A particle in a floor plan of 14 rectangles

· A B C ·
· D E F G
H I J K ·
· L M N ·

The columns are 1, 2, 1, 4 and 2 wide, and the rows, from the top, 4, 3, 3 and 2 high. Bound the lowest eigenvalue λ of the continuum −∇² in the lettered region, with ψ = 0 on its walls. How is the kinetic energy shared between the directions?

Bounds, including the ranges in percent, are rounded outwards (lower ones down, upper ones up). Gaps and those ranges come from the printed bounds.

Enlarging the region lowers λ, so the enclosing 10×12 box gives λ ≥ π²(1/100 + 1/144) ≥ 0.1672. Rounding it into a disc of the same area 93 also lowers it (Faber–Krahn), so λ ≥ 2.4048²π/93 ≥ 0.1953. Along a wall-to-wall chord of length ℓ, the kinetic energy is at least π²/ℓ² per unit probability. Summed over the axis-parallel chords through a point, 1/ℓ² is 1/144 + 1/81 = 25/1296 in D, E and F; 1/144 + 1/64 = 13/576 in I, J and K; 1/144 + 1/49 = 193/7056 in A, B, C, L, M and N; 1/81 + 1/9 = 10/81 in G; 1/64 + 1/9 = 73/576 in H. So λ ≥ 25π²/1296 ≥ 0.1903.

The inscribed 7×12 rectangle ABCDEFIJKLMN gives λ ≤ 193π²/7056 ≤ 0.2700. A better trial state mixes the normalized ground states of three rectangles, each extended by zero: u₁ on ABCDEFIJKLMN (7×12, level 0.2700), u₂ on DEFG (9×3, level 1.219) and u₃ on HIJK (8×3, level 1.251). Where they overlap, (∫uᵢuⱼ, ∫∇uᵢ·∇uⱼ) is (0.568, 0.109) for u₁u₂; (0.483, 0.108) for u₁u₃. These are rounded to the safe side, and ψ = 50u₁ + 2u₂ + u₃ has ∫ψ² ≥ 2666.9 and ∫|∇ψ|² ≤ 713.727, so λ ≤ 0.2677.

Hersch's method gives each shared edge its own number p, and adds p∫ψ² over that edge to the energy on one side and −p∫ψ² on the other, which changes nothing in total. Each rectangle then separates into intervals with these Robin coefficients at their ends (∞ at walls), and λ is at least the lowest rectangle's level. The table gives each interval's two coefficients and its ground state, with rounded constants and coordinates measured within the rectangle, and adds up the exact levels, each rounded down.

rectangle | x ends: ground state | y ends: ground state | level ≥
A | (∞, −0.38): sin(0.414x) | (−0.15, ∞): sin(0.263(4−y)) | 0.1715 + 0.0692 = 0.2407
B | (0.38, −0.14): cos(0.416x − 0.74) | (−0.15, ∞): sin(0.263(4−y)) | 0.1728 + 0.0692 = 0.2420
C | (0.14, ∞): sin(0.466(4−x)) | (−0.22, ∞): sin(0.148(4−y)) | 0.2168 + 0.0219 = 0.2387
D | (∞, −0.34): sin(0.475x) | (−0.07, 0.15): cos(0.122y + 0.52) | 0.2252 + 0.0149 = 0.2401
E | (0.34, −0.1): cos(0.437x − 0.66) | (0.02, 0.15): cos(0.225y − 0.089) | 0.1905 + 0.0507 = 0.2412
F | (0.1, 0.97): sin(0.368(4−x) + 0.36) | (0.12, 0.22): cos(0.320y − 0.36) | 0.1356 + 0.1025 = 0.2381
G | (−0.97, ∞): sinh(0.923(2−x)) | (∞, ∞): sin(πy/3) | −0.8516 + 1.0966 = 0.2450
H | (∞, −1.27): sinh(0.925x) | (∞, ∞): sin(πy/3) | −0.8551 + 1.0966 = 0.2415
I | (1.27, −0.27): sin(0.305x + 0.24) | (0.57, 0.07): cos(0.385y − 0.98) | 0.0932 + 0.1484 = 0.2416
J | (0.27, −0.09): cos(0.383x − 0.61) | (0.45, −0.02): cos(0.304y − 0.98) | 0.1468 + 0.0922 = 0.2390
K | (0.09, ∞): sin(0.443(4−x)) | (0.45, −0.12): sin(0.205y + 0.43) | 0.1960 + 0.0418 = 0.2378
L | (∞, −0.24): sin(0.593x) | (∞, −0.57): sinh(0.329y) | 0.3518 − 0.1080 = 0.2438
M | (0.24, −0.04): cos(0.422x − 0.52) | (∞, −0.45): sin(0.271y) | 0.1783 + 0.0735 = 0.2518
N | (0.04, ∞): sin(0.417(4−x)) | (∞, −0.45): sin(0.271y) | 0.1735 + 0.0735 = 0.2470

Hence λ ≥ 0.2378, set by K. Subdividing tightens this. Each row below uses the optimal p on its grid for the lower bound, and Rayleigh–Ritz with piecewise biquadratic functions for the upper one. Graded parts grow as 1:3:5:… from both ends.

parts per side | numbers p | functions | lower | upper | gap/upper | time
1 | 19 | 39 | 0.2393 | 0.2518 | 5.0% | 5 ms
2 equal | 94 | 189 | 0.2418 | 0.2499 | 3.2% | 10 ms
4 equal | 412 | 825 | 0.2451 | 0.2491 | 1.6% | 30 ms
8 equal | 1720 | 3441 | 0.2469 | 0.2488 | 0.76% | 0.1 s
8 graded | 1720 | 3441 | 0.24776 | 0.24857 | 0.33% | 0.1 s
16 graded | 7024 | 14049 | 0.24830 | 0.24854 | 0.097% | 0.8 s

The certificate's 0.2378 closes 80% of the gap between Faber–Krahn's 0.1953 and the upper bound 0.24854.

Let T be the ground state's kinetic energy along the x axis. Multiplying that term by t is the same as dividing lengths along the axis by √t, and the new level is at most 0.24854 + (t − 1)T.

t | lower | upper | hence
0.25 | 0.11599 | 0.11608 | T ≤ 0.177
0.64 | 0.18596 | 0.18621 | T ≤ 0.174
0.81 | 0.21555 | 0.21587 | T ≤ 0.174
1.21 | 0.28366 | 0.28416 | T ≥ 0.167
1.44 | 0.32206 | 0.32265 | T ≥ 0.167
4 | 0.7272 | 0.7290 | T ≥ 0.159

With 0.24830 ≤ λ ≤ 0.24854, T is 67% to 71% of λ along x (the best trial state has 68.7%).